Relaxation rate of a birth–death process with cooperatively repressed production

A count n = 0, 1, 2, … rises by one at rate b(n) = 100/(n² + 1) (cooperatively repressed production) and falls by one at rate d(n) = 0.1n(n + 3) + 3 min(n, 3) (recombination with an excess partner + service). Bound the generator's gap Δ, with no cut-off on n.

Bounds are rounded outwards (lower ones down, upper ones up), and the constant B in Hardy's inequality is rounded up. Percentages come from the printed bounds.

For any observable f, the differences f(n+1) − f(n) decay under a tridiagonal matrix whose row n is −d(n), a(n) = b(n) + d(n+1), −b(n+1). Constants drop out, so its lowest level is Δ. A positive trial vector with successive ratios v(n) gives Chen's Barta-type bound Δ ≥ inf κ(n), κ = a(n) − d(n)/v(n−1) − b(n+1)v(n).
With v = 1, κ = (n⁵ + 4n⁴ + 7n³ + 8n² + 1006n + 504)/[5(n² + 1)(n² + 2n + 2)] for n ≥ 3, and runs 53.4, 33.6, 13.8, 87/17, 3.24, 2.54, 2.30, 147/65, 2.32, 2.43, …. Its least value is at n = 7, so Δ ≥ 147/65.
With v = 5/3, κ = (3n⁶ + 30n⁵ + 357n⁴ + 678n³ − 4046n² + 15648n + 3100)/[75(n² + 1)(n² + 2n + 2)] for n ≥ 3, and runs 301/15, 21.6, 149/15, 5.52, 5.39, 5.94, 6.73, …. Its least value is at n = 4, so Δ ≥ 5.39.

From π(n+1)/π(n) = b(n)/d(n+1), the equilibrium π runs 0.00087, 0.025, 0.182, 0.337, 0.285, 0.129, 0.034, 0.0058, …, with median 3. Hardy's inequality gives Δ ≥ 1/(4B), where B is the largest product of a tail's probability and the resistance Σ1/(πb) between it and the median. From the unrounded π, the largest on each side are 0.208 × 0.275 for n ≤ 2 and 0.170 × 0.893 for n ≥ 5. So Δ ≥ 1/(4 × 0.152) ≥ 1.64.

To force κ ≥ x, take p(n) = b(n+1)v(n) from the pivots p(n) = a(n) − x − b(n)d(n)/p(n−1):
n | b | d | a | p at x = 6.1, rounded down | at 6.2, up
0 | 100 | 0 | 103.4 | 97.3 | 97.2
1 | 50 | 3.4 | 57 | 49.1 | 49.1
2 | 20 | 7 | 30.8 | 21.8 | 21.8
3 | 10 | 10.8 | 21.8 | 10.7 | 10.7
4 | 100/17 | 11.8 | 321/17 | 6.29 | 6.2
5 | 50/13 | 13 | 1186/65 | 4.19 | 3.99
6 | 100/37 | 14.4 | 692/37 | – | 2.75
7 | 2 | 16 | 19.8 | – | 1.97
8 | 20/13 | 17.8 | 1387/65 | – | 1.24
9 | 50/41 | 19.8 | 952/41 | – | −2.45
As p(5) ≥ (3/2)b(6), continue with v = 3/2. Then κ(6 + j) − 6.1 ≥ (j⁶ + 47j⁵ + 810j⁴ + 6707j³ + 26123j² + 36912j + 150)/[30(j² + 12j + 37)(j² + 14j + 50)] ≥ 0, so Δ ≥ 6.1. The pivot −2.45 shows that a finite block has a level at or below 6.2, so Δ ≤ 6.2.

The same two tests, with x optimized:
pivots kept | tail v | Δ ≥ | Δ ≤ | width over the best upper bound | seconds
2 | 12/7 | 5.40 | 53.6 | 780% | 0.2
3 | 12/7 | 5.40 | 26.0 | 333% | 0.1
5 | 17/10 | 5.97 | 9.02 | 49% | 0.1
6 | 14/9 | 6.113 | 7.10 | 16% | 0.1
8 | 4/3 | 6.1798 | 6.224 | 0.72% | 0.2
9 | 9/7 | 6.18080 | 6.1860 | 0.084% | 0.2
11 | 6/5 | 6.18097 | 6.18100 | <0.001% | 0.2

So 6.18097 ≤ Δ ≤ 6.18100, a width of under 0.001% of the upper bound. Hardy reaches 27% of that bound, and v = 5/3 reaches 87%. The test function n has ⟨b⟩/Var n ≈ 10.6/1.32, about 1.30 times that bound (uncertified).